Casimir bounds for spins 3/2 on a triangulated polyhedron with 16 vertices

All 16 sites have spin s = 3/2. H = Σ J Sᵢ·Sⱼ over 42 bonds:
J = 4 on 1–2, 1–4, 2–5, 2–7, 2–8, 3–4, 3–9, 4–10, 4–11, 5–6, 6–7, 6–11, 6–13, 7–15, 8–9, 8–15, 9–10, 9–16, 10–12, 11–12, 12–13, 12–14, 14–15, 15–16
J = 1 on 1–3, 1–5, 2–3, 3–8, 3–10, 4–5, 5–7, 5–11, 7–8, 7–13, 8–16, 10–11, 10–16, 11–13, 12–16, 13–14, 13–15, 14–16
Bound E₀, the lowest of its 4.3×10⁹ energies, by splitting H into solvable pieces.

Bounds, including those in the coupled state's steps, are rounded outwards (lower ones down, upper ones up). Gaps, the slack and its shares come from the printed numbers.

If H is a sum of pieces, E₀ is at least the sum of their lowest eigenvalues. S(A) sums the spins on the sites A, so S(A)² = Σ s(s+1) + 2Σ Sᵢ·Sⱼ. Two such spins of sizes a and b, coupled to c (written a ⊗ b → c), have S(A)·S(B) = [c(c+1) − a(a+1) − b(b+1)]/2. Images are under the 4 symmetries generated by (2 4)(3 5)(6 9)(7 10)(8 11)(12 15)(13 16) and (1 14)(2 15)(3 13)(4 12)(5 16)(6 9)(7 8)(10 11).

Minimizing each bond, E₀ ≥ −24×4×(3/2)×(3/2 + 1) − 18×(3/2)×(3/2 + 1) = −427.5. That would need S₃·S(1,2,4,8,9,10) = −6×3.75 = −22.5, below its minimum −15.

A star is a site with some of its neighbours. A linear program shares the couplings among stars:
  0.5 S₇·S(2,5,6,8,13,15) ≥ −0.5×(3/2)×(9 + 1) = −7.5 [4 images]
  S₂·S(1,3,5,7,8) ≥ −(3/2)×(15/2 + 1) = −12.75; likewise S₄·S(1,3,5,10,11), S₁₂·S(10,11,13,14,16) and S₁₅·S(7,8,13,14,16)
  0.5 S₃·S(1,4,8,9,10) ≥ −0.5×(3/2)×(15/2 + 1) = −6.375; likewise S₅·S(1,2,6,7,11), S₁₃·S(6,7,11,12,14) and S₁₆·S(8,9,10,14,15)
  0.5 S₁·S(2,3,4,5) ≥ −0.5×(3/2)×(6 + 1) = −5.25; likewise S₁₄·S(12,13,15,16)
  2.5 S₂·S(1,5,7,8) ≥ −2.5×(3/2)×(6 + 1) = −26.25; likewise S₄·S(1,3,10,11), S₁₂·S(10,11,13,14) and S₁₅·S(7,8,14,16)
  3.5 S₆·S(5,7,11,13) ≥ −3.5×(3/2)×(6 + 1) = −36.75; likewise S₉·S(3,8,10,16)
Pairs in several pieces get their full J: 2.5 + 1 + 0.5 = 4 on 1–2, 2–5, 2–7, 2–8; 2×0.5 = 1 on 1–3, 3–8, 3–10, 7–8; 3.5 + 0.5 = 4 on 3–9, 6–7 (and pairs equivalent by symmetry). So E₀ ≥ −4×7.5 − 4×12.75 − 4×6.375 − 2×5.25 − 4×26.25 − 2×36.75 = −295.5. No weights do better: ⟨Sᵢ·Sⱼ⟩ = −2.25 on 1–2, 2–3, 2–5, 2–8, 3–8, 3–10, 6–7, 7–8; −3 on 1–3, 3–9; −3.75 on 2–7 (and images) obeys all such inequalities at this energy. But it makes S(2,5,7)² = 11.25 + 2×(−2×2.25 − 3.75) = −5.25, below its minimum 0.75.

Adding triangles:
  0.5 S₂·S(1,3,7,8) ≥ −0.5×(3/2)×(6 + 1) = −5.25; likewise S₄·S(1,5,10,11), S₁₂·S(10,11,14,16) and S₁₅·S(7,8,13,14)
  2.5 S₂·S(1,5,7,8) ≥ −2.5×(3/2)×(6 + 1) = −26.25; likewise S₄·S(1,3,10,11), S₁₂·S(10,11,13,14) and S₁₅·S(7,8,14,16)
  0.5 S₂·S(3,5,7,8) ≥ −0.5×(3/2)×(6 + 1) = −5.25; likewise S₄·S(3,5,10,11), S₁₂·S(10,11,13,16) and S₁₅·S(7,8,13,16)
  2 S₆·S(5,7,11,13) ≥ −2×(3/2)×(6 + 1) = −21; likewise S₉·S(3,8,10,16)
  0.5 S(1,2,5)² ≥ 0.5×(1/2)×(3/2) = 0.375; likewise S(1,3,4)², S(12,13,14)² and S(14,15,16)²
  0.25 S(2,7,8)² ≥ 0.25×(1/2)×(3/2) = 0.1875; likewise S(4,10,11)², S(7,8,15)² and S(10,11,12)²
  0.5 S(3,8,9)² ≥ 0.5×(1/2)×(3/2) = 0.375; likewise S(5,6,11)², S(6,7,13)² and S(9,10,16)²
  0.5 S(3,9,10)² ≥ 0.5×(1/2)×(3/2) = 0.375; likewise S(5,6,7)², S(6,11,13)² and S(8,9,16)²
Pairs in several pieces get their full J: 2.5 + 1 + 0.5 = 4 on 1–2, 2–5; 2×0.5 = 1 on 2–3, 7–8; 2.5 + 3×0.5 = 4 on 2–7, 2–8; 2 + 2×1 = 4 on 3–9, 6–7 (and pairs equivalent by symmetry). Subtract the squares' s(s+1) terms, 21×3.75 = 78.75. So E₀ ≥ −4×5.25 − 4×26.25 − 4×5.25 − 2×21 + 4×0.375 + 4×0.1875 + 4×0.375 + 4×0.375 − 78.75 = −262.5. Bicliques such as S(2,4)·S(1,3,5) gain nothing.

Any state's mean energy bounds E₀ from above. A collinear state with 2, 4, 6, 9, 12, 15 down frustrates 14 bonds and gives −24×9 − 4×2.25 + 14×2.25 = −193.5. In a coupled state Sᵢ acts as gᵢS(A) (projection theorem), with g = 1 at first. Joining A to B adds the energy K times the product S(A)·S(B), where K = Σ J gᵢgⱼ over the bonds between them:
  Align S(1,5,7,8) to 6: g = 1/4, inner bonds 3×1×2.25 = 6.75.
  Align S(4,9) to 3: g = 1/2.
  Align S(10,11,13,14) to 6: g = 1/4, inner bonds 3×1×2.25 = 6.75.
  S(1,5,7,8) with S₂, 6 ⊗ 3/2 → 9/2: product (24.75 − 42 − 3.75)/2 = −10.5, K = 4×4×(1/4) = 4, energy −42; g scales by (42 − 10.5)/24.75 = 14/11 and −3/11.
  S(10,11,13,14) with S₁₂, 6 ⊗ 3/2 → 9/2: product (24.75 − 42 − 3.75)/2 = −10.5, K = 4×4×(1/4) = 4, energy −42; g scales by (42 − 10.5)/24.75 = 14/11 and −3/11.
  S(1,2,5,7,8) with S(10…14), 9/2 ⊗ 9/2 → 9: product (90 − 24.75 − 24.75)/2 = 20.25, K = 2×1×(7/22)×(7/22) = 49/242, energy 3969/968; g scales by 1/2 and 1/2.
  S(1,2,5,7,8,10…14) with S₆, 9 ⊗ 3/2 → 15/2: product (63.75 − 90 − 3.75)/2 = −15, K = 4×4×(7/44) = 28/11, energy −420/11; g scales by (90 − 15)/63.75 = 20/17 and −3/17.
  S(1,2,5,6,7,8,10…14) with S₁₆, 15/2 ⊗ 3/2 → 9: product (90 − 63.75 − 3.75)/2 = 11.25, K = 3×1×(35/187) + 1×(−30/187) = 75/187, energy 3375/748; g scales by (63.75 + 11.25)/90 = 5/6 and 1/6.
  S(1,2,5,6,7,8,10…14,16) with S₁₅, 9 ⊗ 3/2 → 15/2: product (63.75 − 90 − 3.75)/2 = −15, K = 3×4×(175/1122) + 1×(175/1122) + 4×(1/6) = 3023/1122, energy < −40.414; g scales by (90 − 15)/63.75 = 20/17 and −3/17.
  S(1,2,5,6,7,8,10…16) with S₃, 15/2 ⊗ 3/2 → 9: product (90 − 63.75 − 3.75)/2 = 11.25, K = 3×1×(1750/9537) + 1×(−500/3179) = 1250/3179, energy < 4.424; g scales by (63.75 + 11.25)/90 = 5/6 and 1/6.
  S(1,2,3,5,6,7,8,10…16) with S(4,9), 9 ⊗ 3 → 6: product (42 − 90 − 12)/2 = −30, K = 5×4×(4375/28611)×(1/2) + 2×4×(1/6)×(1/2) + 1×(4375/28611)×(1/2) + 4×(25/153)×(1/2) > 2.59905, energy < −77.971.
So E₀ ≤ 2×6.75 − 2×42 + 3969/968 − 420/11 + 3375/748 − 40.414 + 4.424 − 77.971 < −214.03, with S = 6.

method | certified E₀ | relative gap to −223.85
42 bonds | ≥ −427.50 | 91%
+ 604 stars | ≥ −295.50 | 32%
+ 28 triangles | ≥ −262.50 | 17%
+ 54 bicliques | ≥ −262.50 | 17%
+ mixtures of S(A)², S(B)², S(A)·S(B) on pairs, ≤ 6 connected sites, stars or bicliques (1 s) | ≥ −229.51 | 2.5%
SDP, ⟨O†O⟩ ≥ 0 for O linear in the spins (36 moments, <0.1 s) | ≥ −322.51 | 44%
SDP, O quadratic (1920 moments, 6 s) | ≥ −224.44 | 0.26%
collinear | ≤ −193.50 | 14%
coupled | ≤ −214.03 | 4.4%
matrix-product state (80 multiplets kept, S = 6, 9 s) | ≤ −223.85 | 0

Uncertified ⟨Sᵢ·Sⱼ⟩, averaged over images, in the matrix-product state (coupled state in brackets): −2.59 (−2.47) on 1–2, 2.15 (2.17) on 1–3, −2.08 (−2.05) on 2–3, −2.60 (−2.56) on 2–5, −2.53 (−2.47) on 2–7, −2.51 (−2.47) on 2–8, 2.12 (2.07) on 3–8, −2.62 (−2.43) on 3–9, 2.20 (2.17) on 3–10, −2.52 (−2.34) on 6–7, 2.16 (2.25) on 7–8. The last split's slack, −223.85 + 262.5 = 38.65, divides among its pieces by how far their means in that state (from unrounded correlations) exceed their minima:
piece | mean | minimum | share with images
0.5 S(3,9,10)² | 2.7 | 0.375 | 24%
0.5 S(1,2,5)² | 2.6 | 0.375 | 23%
0.5 S(3,8,9)² | 2.6 | 0.375 | 23%
0.25 S(2,7,8)² | 1.37 | 0.1875 | 12%
2.5 S₂·S(1,5,7,8) | −25.56 | −26.25 | 7%
0.5 S₂·S(1,3,7,8) | −4.86 | −5.25 | 4%
0.5 S₂·S(3,5,7,8) | −4.86 | −5.25 | 4%
2 S₆·S(5,7,11,13) | −20.53 | −21 | 2%
Rounding makes the shares total 99%.